One electron on the bare nuclei of C₂H₅ClS (SMILES SCCCl)

The 9 nuclei of C₂H₅ClS are fixed by this idealized Z-matrix, in bohr and degrees:
S1
C2 S1 3.45
C3 C2 2.9 S1 113
Cl4 C3 3.35 C2 112 S1 70
H5 S1 2.55 C2 96 C3 −60
H6 C2 2.05 S1 107 H5 180
H7 C2 2.05 S1 109 H5 65
H8 C3 2.05 C2 112 S1 −55
H9 C3 2.05 C2 110 S1 −175
One nonrelativistic electron in ℝ³ has H = −½Δ − Σ Zᵢ/rᵢ in atomic units. We enclose the deepest levels of this ion, C₂H₅ClS⁴⁹⁺.

Bounds are rounded outwards (lower ones down, upper ones up). Percentages come from the printed numbers.

Near a nucleus Z, the other 8 attract by Φ + U₁ + U₂ + …, where the multipole Uₗ has the angular mean square (Mₗrˡ)²/(2l+1), so M₁ is the field. Its 1s level should be near e = −Z²/2 − Φ. Distances are shown rounded, but all sums use them unrounded.
S1: Φ = 6/3.45 + 6/5.30 + 17/6.58 + 1/2.55 + 1/4.50 + 1/4.55 + 1/5.65 + 1/7.10 ≈ 6.607, so e ≈ −134.607. The fields, 0.50 from C2, 0.39 from Cl4, 0.21 from C3, 0.15 from H5 and 4 more, combine to M₁ = 1.17; M₂ = 0.193 and M₃ = 0.053.
Cl4: Φ = 16/6.58 + 6/5.19 + 6/3.35 + 1/5.33 + 1/6.97 + 1/5.51 + 1/4.50 + 1/4.33 ≈ 6.346, so e ≈ −150.846. The fields, 0.53 from C3, 0.37 from S1, 0.22 from C2, 0.053 from H9 and 4 more, combine to M₁ = 1.17; M₂ = 0.222 and M₃ = 0.050.

Cutting space into disjoint balls and their exterior, with Neumann conditions, lowers every level. For a nucleus alone in a ball of radius d, the slopes of hydrogen's regular s and p solutions at Zd give floors, in units of Z²: Cl (d = 0.9) has its first two levels above −0.501×289 and −0.126×289; S (d = 1) has its first two levels above −0.501×256 and −0.126×256; C (d = 0.7) has no level under −0.522×36; H (d = 0.5) has no level under −3.056. In Cl4's ball the others attract by at most Σ Z/(distance − 0.9) ≈ 16/5.68 + 6/4.29 + 6/2.45 + 1/4.43 + 1/6.07 + 1/4.61 + 1/3.60 + 1/3.43, which rounds up to 7.9. The exterior's potential is harmonic, so it is lowest on some ball's surface. For each ball, here are that attraction, the floors under its first two levels, and the floor under the potential on its surface.
ball | others | first | second | surface
S1 | 8.5 | −136.8 | −40.8 | −24.5
C2 | 14.7 | −33.5 | – | −23.3
C3 | 14.9 | −33.7 | – | −23.5
Cl4 | 7.9 | −152.7 | −44.4 | −26.8
H5 (the worst H) | 14.8 | −17.9 | – | −16.8
So at most 2 levels lie under ρ = −44.4, set by Cl4's second level, and the ground energy is at least −152.7, against −1250 for the united atom. The balls tried give no ρ a full hartree above the 1s levels of C, so those aren't enclosed.

With that count, Temple's lower bound lies about σ²/(−44.4 − e) under the energy of a trial function with variance σ². A plain 1s has σ² ≈ M₁²/Z² + 9M₂²/2Z⁴ + 45M₃²/Z⁶. The factor 1 + Σ Uₗ(1/(lZ²) + r/((l+1)Z)), over l ≤ L, cancels those multipoles and gains about 9M₁²/4Z⁴ + 15M₂²/2Z⁶ + 525M₃²/8Z⁸.
S1: σ² ≈ 1.17²/256 + 0.193²/14564 + 0.053²/372827 ≈ 0.0053, and with every remainder bounded it is at most 0.0054, costing 0.0054/90.2 = 6.0×10⁻⁵. Polarizing gains 4.7×10⁻⁵ + 1.7×10⁻⁸ + 4.3×10⁻¹¹, and leaves σ² ≤ 2.9×10⁻⁶, 2.4×10⁻⁸, 1.7×10⁻⁸ for L = 1, 2, 3.
Cl4: σ² ≈ 1.17²/289 + 0.222²/18560 + 0.050²/536390 ≈ 0.0047, and with every remainder bounded it is at most 0.0048, costing 0.0048/106 = 4.5×10⁻⁵. Polarizing gains 3.7×10⁻⁵ + 1.5×10⁻⁸ + 2.4×10⁻¹¹, and leaves σ² ≤ 2.9×10⁻⁶, 1.5×10⁻⁸, 9.8×10⁻⁹ for L = 1, 2, 3.

Lehmann's method treats the 2 functions together: if (H−λ)(H−ρ) is negative on the span of m of them, m levels lie between λ and ρ. Terms between sites are bounded by Cauchy–Schwarz. This and Ritz's upper bounds take 0.2 s of interval arithmetic. The table has each level's enclosure without polarization, its widths before rounding as L grows, and the best enclosure.
level | near | L=0 | widths at L=1, 2, 3 | best | width/Φ
1 | Cl4 | [−150.845870, −150.845824] | 3×10⁻⁸, 1×10⁻¹⁰, 9×10⁻¹¹ | [−150.845861901, −150.845861900] | 2×10⁻⁸%
2 | S1 | [−134.606752, −134.606691] | 3×10⁻⁸, 3×10⁻¹⁰, 2×10⁻¹⁰ | [−134.606738776, −134.606738775] | 2×10⁻⁸%

To more digits S1's e is in [−134.6066916, −134.6066915], so level 2 lies between 4.71×10⁻⁵ and 4.73×10⁻⁵ below it. The balls' −152.7 was 1.2% too low.